59 particles with the Coulomb repulsion 1/r in a periodic 2D cell

59 identical classical particles lie in a periodic cell of area 59, which is a square. They and their images interact by v(r) = 1/r, in a uniform neutralizing background. Enclose e₀, the least value of the energy per particle e.

Bounds, including those on the frustration, are rounded outwards (lower ones down, upper ones up) after allowing for numerical error, which can move even a round value. Gaps come from the printed bounds.

The edges are 7.681, 7.681, and the wave exp(2πik·x) with indices (n₁ n₂) has k² = q/59, where q = n₁² + n₂². Take Ewald's split v = s + w with s = erfc(√π r)/r, and let a hat denote the Fourier transform. Then e = b + ½ Σ s(r) + ½ Σ m ŵ(k). The first sum is over a particle's partners and images, averaged over particles, and the second over k ≠ 0, with m = |Σ exp(2πik·x)|²/3481. The constant is b = [−ŝ(0) − w(0)]/2 = −2. Both sums are nonnegative, so e₀ ≥ −2.0001.

A Bravais lattice fits if its reciprocal basis has integer indices with determinant ±59. The best found are:
basis | q | first three r (partners) | ½ Σ s | ½ Σ m ŵ | e, at most
(6 −5) (7 4) | 61, 65 | 1.017 (2), 1.05 (2), 1.179 (2) | 0.02141 | 0.02141 | −1.95718
(7 −3) (1 8) | 58, 65 | 0.991 (2), 1.05 (2), 1.228 (2) | 0.02289 | 0.02289 | −1.95422
(7 −2) (5 7) | 53, 74 | 0.948 (2), 1.12 (2), 1.2 (2) | 0.02514 | 0.02514 | −1.9497
(1 7) (8 −3) | 50, 73 | 0.921 (2), 1.112 (2), 1.282 (2) | 0.0287 | 0.0287 | −1.9426
The best of 304 numerical descents is lower by 0.00045. A particle's nearest partners average 0.47 at 0.97–0.99, 5.02 at 1.01–1.12, 0.068 at 1.14, 0.14 at 1.16–1.17, 0.034 at 1.19 and 0.068 at 1.21, and its verified energy gives e₀ ≤ −1.95763.

Following Delsarte and Yudin, move a function g(x) = Σ g_k cos(2πk·x)/59 from the first sum to the second. Both stay nonnegative if g lies below s summed over images and g_k ≥ −ŵ(k), and the bound rises by [g₀ − g(0)]/2. Linear programs find g, and Taylor bounds on boxes prove the inequality. Gaps are relative to the 0.0424 between b and the upper bound. Unused waves have g_k = 0, so their ½ Σ m ŵ is dropped, which is listed for the best trial on the same scale. The relaxed (dual) optimum can give an unused wave an impossible m ≤ −0.002, and the first with k² < 5.5 is named.
q up to | waves | lower bound | gap | dropped | violated | seconds
18 | 60 | −1.9976 | 94% | 50% | m(4 2) = −0.44 | 0.1
37 | 120 | −1.9858 | 66% | 49% | m(6 2) = −0.32 | 0.3
65 | 212 | −1.9808 | 55% | 30% | m(9 1) = −0.057 | 0.3
130 | 420 | −1.96072 | 7.3% | under 0.1% | m(10 6) = −0.13 | 0.5
197 | 620 | −1.96033 | 6.4% | under 0.1% | m(14 2) = −0.024 | 1.1
296 | 940 | −1.96032 | 6.3% | under 0.1% | m(17 3) = −0.034 | 0.95
So −1.96032 ≤ e₀ ≤ −1.95763.

Some waves of the best certificate, with m averaged over those related by symmetry (uncertified; 0 means zero within the solvers' tolerance):
indices | number | q | k | ŵ | ŵ + g_k | m, relaxed | m, trial
(1 0) | 4 | 1 | 0.130 | 5.72 | 5.75 | 0 | 4×10⁻⁷
(1 1) | 4 | 2 | 0.184 | 3.50 | 3.53 | 0 | 4×10⁻⁶
(2 0) | 4 | 4 | 0.260 | 1.97 | 1.99 | 0 | 2×10⁻⁶
(7 0) | 4 | 49 | 0.911 | 0.0245 | 0.00709 | 0 | 0.0053
(5 5) | 4 | 50 | 0.921 | 0.0228 | 0.00596 | 0 | 0.0011
(7 1) | 8 | 50 | 0.921 | 0.0228 | 0.00608 | 0 | 0.0057
(6 4) | 8 | 52 | 0.939 | 0.0198 | 0.0042 | 0 | 0.0051
(7 2) | 8 | 53 | 0.948 | 0.0185 | 0.0035 | 0 | 0.0023
(7 3) | 8 | 58 | 0.991 | 0.0131 | 0.0011 | 0 | 0.0037
(6 5) | 8 | 61 | 1.017 | 0.0106 | 9.6×10⁻⁵ | 0 | 0.12
(8 0) | 4 | 64 | 1.042 | 0.00868 | 0 | 0.084 | 0.011
(7 4) | 8 | 65 | 1.050 | 0.00811 | 0 | 0.12 | 0.0076
(8 1) | 8 | 65 | 1.050 | 0.00811 | 0 | 0.016 | 0.025
(8 2) | 8 | 68 | 1.074 | 0.00664 | 0 | 0.38 | 0.30
(6 6) | 4 | 72 | 1.105 | 0.00509 | 0 | 0.39 | 0.15
(8 3) | 8 | 73 | 1.112 | 0.00476 | 7.2×10⁻⁵ | 0 | 0.14
(7 5) | 8 | 74 | 1.120 | 0.00446 | 0 | 0.0054 | 0.020
(8 4) | 8 | 80 | 1.164 | 0.00302 | 0.00064 | 0 | 0.0067
(9 0) | 4 | 81 | 1.172 | 0.00283 | 0.00062 | 0 | 0.00032
(9 1) | 8 | 82 | 1.179 | 0.00265 | 0.00065 | 0 | 0.0014
Over all waves, and from unrounded values, the trial's ½ Σ (ŵ + g_k) m is 52% of the gap, with 5% from (7 1), and its pairs' s − g is the rest.

The infinite triangular crystal has e = −1.960516. This cell provably frustrates it, by between 0.00019 and 0.0029 per particle.